Ground state of 4 logarithmic charges on the interval (0, 1) beside 2 fixed charges

4 classical unit charges move on the interval (0, 1), with the pair energy −ln|x − x′|. Each also has the energy U(x) = −(1/2) ln|x| − 5 ln|x − 1|, from a charge 1/2 fixed at 0 and a charge 5 fixed at 1. Find the lowest energy E₀, and how close small clusters come to it from below.

Bounds are rounded outwards (lower ones down, upper ones up). Gaps come from the printed bounds.

With the order fixed, every term is convex, so the energy lies above its tangent plane and a stationary point is that sector's minimum. Following Stieltjes, let y = Π(x − x_i). The force on x_i from the other mobile charges is y″/(2y′), and must equal U′ = −(1/2)/x − 5/(x − 1). So (x² − x)y″ + (11x − 1)y′ vanishes at all 4 zeros of y, and is a multiple of y. The leading power fixes the factor as 56.

The operator acts as x ↦ 11x − 1, x² ↦ 24x² − 4x, x³ ↦ 39x³ − 9x², x⁴ ↦ 56x⁴ − 16x³. Matching powers from the top, each coefficient is the one before times −16/17, −9/32, −4/45, −1/56, so y is proportional to the shifted Jacobi polynomial 2380x⁴ − 2240x³ + 630x² − 56x + 1, with zeros at 0.024, 0.122, 0.288, 0.508.

The energy needs only symmetric functions. The discriminant Π(x_i − x_j)² is 2⁻²·3³·5⁻⁴·7⁻³·11·13³·17⁻⁶, while |y(0)| = 2⁻²·5⁻¹·7⁻¹·17⁻¹ and |y(1)| = 2⁻²·7⁻¹·11·13·17⁻¹. So
E₀ = 12 ln 2 − 1.5 ln 3 + 2.5 ln 5 + 7 ln 7 − 5.5 ln 11 − 6.5 ln 13 + 8.5 ln 17,
which lies between 18.536532 and 18.536533.

Cluster bounds, for comparison. Averaging over all subsets of m charges, E is 12/(m(m − 1)) times the mean energy of a subset in the weaker field tU, with t = (m − 1)/3. The same equation gives a subset's minimum. The last column is the gap per pair, relative to the unit coupling.
m | t | polynomial | best positions | minimum | factor | lower bound | gap
2 | 1/3 | 119x² − 56x + 2 | 0.039, 0.432 | 2.62356 | 6 | 15.741 | 47%
3 | 2/3 | 3689x³ − 2604x² + 420x − 10 | 0.029, 0.196, 0.481 | 8.81786 | 2 | 17.635 | 15%